Is there a bond in the 3dσg state of an electron and the charges 0.5 and 0.5?

An electron in ℝ³ has H = −½Δ − 0.5/r_A − 0.5/r_B in atomic units, with A and B fixed R apart. In ξ = (r_A+r_B)/R and η = (r_B−r_A)/R, the level that becomes 3d in the united atom, 3dσg, has axial angular momentum m = 0, no node in ξ and 2 nodes in η. With its energy E(R), does W = E + 0.25/R have a well, or dip under its limit at infinite R?

Bounds are rounded outwards (lower ones down, upper ones up), with the well's depth rounded down and distances after "good to" up. The percentage comes from the printed numbers.

At large R, 3dσg becomes the symmetric pair of n = 2 parabolic states with n₁ = 0, n₂ = 1, at −1/32. There W ≈ −1/32 − 1/(4R) − 3/R² − 12/R³ (uncertified), which attracts at long range through the charges 0.5 and −0.5 of the fragments.

With E = −2p²/R², 2r_Ar_B(H−E) is the sum of X = −∂(ξ²−1)∂ + p²(ξ²−1) − Rξ on ξ > 1 and Y = −∂(1−η²)∂ + p²(1−η²) on |η| < 1. X's lowest eigenvalue α and Y's third β grow with p and cancel at the level, so 3dσg lies above a trial energy exactly when α + β > 0 there. On Laguerre and Legendre series, X and Y are diagonal plus a sum of squares. Dropping the squares beyond a cut gives exact floors under α and β, and zeroing the coefficients beyond it gives ceilings.
An uncertified scan of the curve suggests three distances, and their energies the trial value W = −0.058, where p² = 0.125R + 0.029R²:
R = 10, p² ≈ 4.1500: α ≥ −7.7 and β ≥ 8.1, so α + β ≥ 0.4.
R = 15, p² ≈ 8.4000: α ≤ −11.0 and β ≤ 10.9, so α + β ≤ −0.1.
R = 20, p² ≈ 14.100: α ≥ −14.4 and β ≥ 14.8, so α + β ≥ 0.4.
So W is under −0.058 at 15 but above it at 10 and 20, and has a minimum between. Shorter cuts at N Laguerre and L Legendre terms of the right parity show how many that takes:
N | L | W(10) ≥ | W(15) ≤ | W(20) ≥ | well? | time
2 | 3 | −0.0518 | −0.0592 | −0.0571 | yes | 7 ms
2 | 4 | −0.0517 | −0.0593 | −0.0559 | yes | 6 ms

Closer triples narrow it. W(15) is at least 7.2×10⁻⁵ under W(14) and 0.00031 under W(16). W(14.6) is at least 1.3×10⁻⁵ under W(14.4) and 4.4×10⁻⁶ under W(14.8). W(14.64) is at least 1.5×10⁻⁷ under W(14.62) and 2.1×10⁻⁸ under W(14.66). So a minimum lies within 0.02 of 14.64, where W ≤ −0.0593.

Here are more enclosures along 3dσg. The kinetic energy T, and W's slope, which the virial theorem gives as −(W+T)/R from unrounded values, are uncertified.
R | E | W + 1/32 | T | slope
8.8 | [−0.0739, −0.0738] | [−0.0143, −0.0141] | 0.0979 | −0.0060
12 | [−0.0782, −0.0781] | [−0.0262, −0.0260] | 0.0787 | −0.0018
15 | [−0.0760, −0.0759] | [−0.0281, −0.0279] | 0.0571 | 0.0001
18 | [−0.0716, −0.0715] | [−0.0265, −0.0263] | 0.0425 | 0.00084
23 | [−0.0637, −0.0636] | [−0.0216, −0.0214] | 0.0296 | 0.0010
37 | [−0.0489, −0.0488] | [−0.0109, −0.0107] | 0.0235 | 0.00050
50 | [−0.0429, −0.0428] | [−0.0067, −0.0065] | 0.0281 | 0.00019

To cover the gaps between these points, note that the product RE falls as R grows, with slope −T. So a floor under E at R keeps W ≥ −0.08 inwards as far as (RE + 0.25)/(−0.08):
E(50) ≥ −0.0429 gives RW ≥ −1.895, good to 24.
E(24) ≥ −0.0622 gives RW ≥ −1.2428, good to 15.6.
E(15.6) ≥ −0.0752 gives RW ≥ −0.92312, good to 11.6.
E(11.6) ≥ −0.0781 gives RW ≥ −0.65596, good to 8.2.
E(8.2) ≥ −0.0721 gives RW ≥ −0.34122, good to 4.3.
E(4.3) ≥ −0.0596 gives RW ≥ −0.00628, good to 0.1.
E(1) ≥ −0.0558 gives RW ≥ 0.1942, good to 0.
That is 7 steps. W ≥ −0.064 takes 14 steps (60 ms). W ≥ −0.06 takes 36 steps (0.1 s).

So the least W for R ≤ 50 is in [−0.06, −0.0593], a gap of 2.5% of the depth 0.0280 that comes next. 3dσg is bound by at least 0.0280 hartree (0.76 eV) against −1/32. Multiplying both charges by t, at R/t, multiplies E by t² and the repulsion by t³, so it stays bound for t < 1 + 0.0280×14.64/0.25, which is at least 2.6.